O(5) quantum rotors on the maple-leaf lattice

Each site of the infinite maple-leaf lattice (the 3.3.3.3.6 tiling, whose bonds form disjoint hexagons, disjoint triangles and dimers) has a unit vector n with 5 components, whose squared angular momentum L² has levels l(l + 3). A site has 2 hexagon bonds, 2 triangle bonds and 1 dimer bond.
H = ½ Σ L_i² − 2 Σ_hexagon n_i·n_j − Σ_triangle n_i·n_j − Σ_dimer n_i·n_j.
Bound the ground-state energy per site, e.

Bounds are rounded outwards (lower ones down, upper ones up). Gaps come from the printed bounds.

Write the coupling as −(7/2)n·γn, where the matrix γ has 2/7 on hexagon bonds, 1/7 on triangle bonds and 1/7 on dimer bonds. Then −1 ≤ γ ≤ 1, and dropping L² gives e ≥ −7/2. Next give each bond the share |γ_ij| of its ends' kinetic energy. Its ground state is rotation invariant, and there it is |γ_ij| times the pendulum L² − 7 cos θ, with cos θ = n_i·n_j, which is tridiagonal on the zonal harmonics C_l, since cos θ C_l = ((l + 3)C_(l+1) + l C_(l−1))/(2l + 3). Its off-diagonal entries are negative, so putting any positive numbers in place of the C_l bounds it by the least ratio of a row's value to its C_l. Successive ratios C_l/C_(l−1) = 0.281, 0.176, 0.12, 0.0998, 1, 1, … give at least −1.969. The shares add up to ½ per site, so e ≥ −0.985.

Completing a square gives L_i² ≥ div F_i − F_i² for any tangent field F_i. For a matrix B = b(γ), let F_i be the part of (Bn)_i tangent to the sphere, and s = n_i·(Bn)_i. Then L_i² ≥ 4(B_ii − s) + s² − (Bn)_i², and s² − 4s ≥ −4. What is left of H is a quadratic form in unit vectors, which its extreme eigenvalue bounds, so
e ≥ 2 tr b − 2 − ½ max(b² + 7γ),
with the trace taken per site and the maximum over −1 ≤ γ ≤ 1. Closed walks, with steps u = 2/7, v = 1/7 and w = 1/7, give tr γ² = 2u² + 2v² + w² = 11/49, tr γ³ = 6uvw + 2v³ = 2/49, tr γ⁴ = 6u⁴ + 20u²v² + 8u²w² + 8uv²w + 6v⁴ + 8v²w² + w⁴ = 239/2401 and tr γ⁵ = 50u³vw + 30u²v³ + 10u²vw² + 50uv³w + 20uvw³ + 10v⁵ + 10v³w² = 720/16807, while tr γ = 0.
b = 2.65 − 1.32γ has tr b = 2.65 and b² + 7γ = 7.0225 + 0.004γ + 1.7424γ² ≤ 8.769, so e ≥ −1.085.
b = 2.75 − 1.4γ − 0.54γ² has tr b ≈ 2.62878 and b² + 7γ = 7.5625 − 0.7γ − 1.01γ² + 1.512γ³ + 0.2916γ⁴ ≤ 7.657, so e ≥ −0.571.
b = 2.73 − 1.31γ − 0.49γ² − 0.25γ³ has tr b ≈ 2.60980 and b² + 7γ = 7.4529 − 0.1526γ − 0.9593γ² − 0.0812γ³ + 0.8951γ⁴ + 0.245γ⁵ + 0.0625γ⁶ ≤ 7.463, so e ≥ −0.512.
The spherical model's b = √(7 − 7γ) has tr b ≥ 2.5386 by Gauss quadrature, so e ≥ −0.423, which is the spin-wave energy less 2.

From above, independent rotors with |ψ|² = exp(κ cos θ) have ⟨cos θ⟩ = m(κ) = I_(5/2)(κ)/I_(3/2)(κ) and energy ½κm − (7/2)m². At κ = 2.6, m = 0.4424 and e ≤ −0.109. Let h = 7γn. The Jastrow state |ψ|² = exp(½β Σ n·h) has, by parts, the energy (½β − ½)⟨n·h⟩. Take β = 0.41. Given the neighbours, n·h has the mean |h|m(β|h|). As m(x)/x falls, |h| ≤ 7, and ⟨h²⟩ ≥ 11 by Griffiths' inequality, ⟨n·h⟩ ≥ (11/7)m(2.87) ≥ 0.7455, and e ≤ −0.219. Let |ψ|² be the distribution of the directions of Gaussian vectors, each component with covariance R = (7 + 0.4 − 7γ)^(−1/2). Their correlation ρ ≥ 0.1994, 0.1489 and 0.1534 across bonds gives ⟨n_i·n_j⟩ = (128/(45π))ρ ₂F₁(½, ½; 7/2; ρ²) ≥ 0.1810, 0.1350 and 0.1391. The kinetic energy is ⅛ of the Fisher information under rotations, which forgetting the lengths can't raise. So it is at most (5/2)(R_ii (R⁻¹)_ii − 1) ≤ 0.3073, and e ≤ 0.3073 − 2 × 0.1810 − 0.1350 − 1/2 × 0.1391 ≤ −0.259.

The table collects the lower bounds, by the degree of b. Gaps to −0.259 are relative to the best trial state's |e|, 0.259.
method | e ≥ | gap | seconds
single bonds | −0.985 | 280% | –
degree 1 | −1.085 | 319% | 0.005
degree 2 | −0.571 | 120% | 0.01
degree 3 | −0.512 | 98% | 0.01
degree 5 | −0.450 | 74% | 0.02
degree 8 | −0.430 | 66% | 0.06
square root | −0.423 | 63% | 0.1
So −0.423 ≤ e ≤ −0.259. Second-order perturbation theory gives −(4 + 1 + 1/2 × 1)/20 ≈ −0.275, which isn't excluded. Spin waves give −7/2 + 2 × 2.539 ≈ 1.58, above a trial state.

With the coupling scaled, and the better lower bound's gap relative to the size of the upper bound:
factor | e ≥ (bonds) | e ≥ (square root) | e ≤ | state | gap
1/8 | −0.01908 | −0.00549 | −0.00427 | Jastrow | 29%
1/4 | −0.0751 | −0.0224 | −0.0168 | Jastrow | 33%
1/2 | −0.286 | −0.094 | −0.063 | Jastrow | 49%
2 | −2.96 | −1.82 | −1.34 | product | 36%
4 | −7.77 | −5.85 | −5.21 | product | 12%
16 | −42.33 | −37.70 | −36.59 | product | 3.0%